Lower bounds from spin-reflection positivity for a 12-site piece of the triangular lattice in the attractive Hubbard model

The sites, with one orbital each, lie on a triangular grid:

 1   2   3   4   5   6
   7   8   9  10  11
                    12

The 20 nearest-neighbour bonds are 1–2–3–4–5–6, 7–8–9–10–11–12, 1–7, 2–7, 2–8, 3–8, 3–9, 4–9, 4–10, 5–10, 5–11 and 6–11. The Hamiltonian is H = −t Σ hᵢⱼ + U Σ nᵢ↑nᵢ↓, where hᵢⱼ = Σσ (c†ᵢσ cⱼσ + h.c.) hops along a bond. Here t = 1 and U = −6, so energies are in units of t.

E(N) is the lowest energy of this finite lattice model with N electrons. We certify E(8) and its even neighbours.

Bounds are rounded outwards (lower ones down, upper ones up), unless marked ≈. Differences and percentages come from the printed numbers, and errors marked < are rounded up.

Every multiplet of 8 electrons has a state with four of each spin. Its amplitudes form a 495×495 matrix W, indexed by the up and down occupations a and b. H acts as L(W) = TW + WT + D∘W, where T is the one-body operator for four spinless fermions, ∘ multiplies entries and D(a, b) = −6a·b. So D is minus a Gram matrix.

Replacing a Hermitian W by |W| can't raise that term and changes no other, so some lowest state has W₀ ⪰ 0 (Lieb). If W ≻ 0 and L(W) ⪰ eW, then E(8) tr(W₀W) = tr(W₀L(W)) ≥ e tr(W₀W). This matrix form of Barta's bound needs only 495×495 factorizations for 245,025 amplitudes. The one-electron levels are −3.706, −2.887, −1.718, −0.516, −0.215, 0.232, 0.743, 0.836, 1.472, 1.624, 2.033 and 2.103. W = 1 has L(W) = 2T − 24, so the lowest four give e ≈ 2×(−8.827) − 24 = −41.654. The best determinant found gives −29.45606 and a converged Lanczos vector −31.30144. Errors below are measured from the latter, as shares of the correlation energy between the two, 1.84538.

The matrix exp(−βT) is a number-projected BCS state, and multiplying its entries by exp(−gD), a Gutzwiller factor, keeps it positive. With tr W² = 1 and δ = 10⁻⁷ added to the diagonal, the largest e and the Rayleigh quotient bracket E(8) (a dash is below −100):

β | g = 0 | g = 0.05 | g = 0.1 | g = 0.2 | g = 0.3
0.15 | [−35.7, −28.6] | [−36.9, −27.7] | [−37.9, −26.9] | [−39.4, −25.6] | [−40.4, −24.9]
0.3 | [−35.3, −30.40] | [−33.8, −29.9] | [−35.2, −29.0] | [−37.5, −27.2] | [−39.1, −25.8]
0.4 | [−55, −30.51] | [−32.5, −30.58] | [−33.9, −29.9] | [−36.4, −28.0] | [−38.4, −26.4]
0.7 | [–, −29.3] | [−48, −30.70] | [−32.24, −31.05] | [−34.5, −29.6] | [−36.9, −27.6]
1.5 | [–, −27.2] | [−72, −29.5] | [−43, −30.76] | [−36.2, −30.53] | [−36.2, −28.5]
3 | [–, −26.4] | [−84, −28.8] | [−60, −30.2] | [−45, −30.45] | [−40.8, −28.6]

The best lower bound here, at β = 0.7 and g = 0.1, errs by 51%, and the best upper bound, at the same point, by 14%. Lanczos vectors grown from W = 1 needn't be positive, so δ is tuned for their lower bounds.

steps | least eigenvalue of W | δ | E(8) ≥ | error | E(8) ≤ | error
4 | −0.01 | 0.03 | −33.39 | 113% | −30.501 | 43%
8 | −0.006 | 0.03 | −33.97 | 145% | −31.204 | 5.3%
12 | −0.001 | 0.01 | −34.16 | 155% | −31.285 | 0.89%
16 | −3×10⁻⁴ | 0.003 | −32.44 | 62% | −31.2987 | 0.15%
24 | −2×10⁻⁵ | 3×10⁻⁴ | −31.70 | 22% | −31.30117 | 0.015%
32 | 7×10⁻⁶ | 10⁻⁴ | −31.55 | 13% | −31.30139 | 0.0027%
48 | 10⁻⁵ | 10⁻⁵ | −31.323 | 1.2% | −31.30144 | <0.0006%

After 121 Lanczos steps, W's eigenvalues begin 0.517, 0.382, 0.263, 0.219 and 0.204. With δ = 10⁻⁹ it proves −31.30146 ≤ E(8) ≤ −31.30144, in 1.6 s. Other sectors go the same way.

N | size of W | free electrons | E(N) ≥ | E(N) ≤ | E(N) − E(N − 2)
2 | 12 | −7.412 | −9.1907 | −9.1906 | –
4 | 66 | −13.186 | −17.6788 | −17.6786 | [−8.4882, −8.4879]
6 | 220 | −16.622 | −25.0148 | −25.0147 | [−7.3362, −7.3359]
8 | 495 | −17.654 | −31.3015 | −31.3014 | [−6.2868, −6.2866]
10 | 792 | −18.084 | −37.3929 | −37.3928 | [−6.0915, −6.0913]
12 | 924 | −17.620 | −43.0810 | −43.0809 | [−5.6882, −5.6880]

So at N = 8 the next pair costs 0.1951 to 0.1955 more than the last, against 0.602 for free electrons.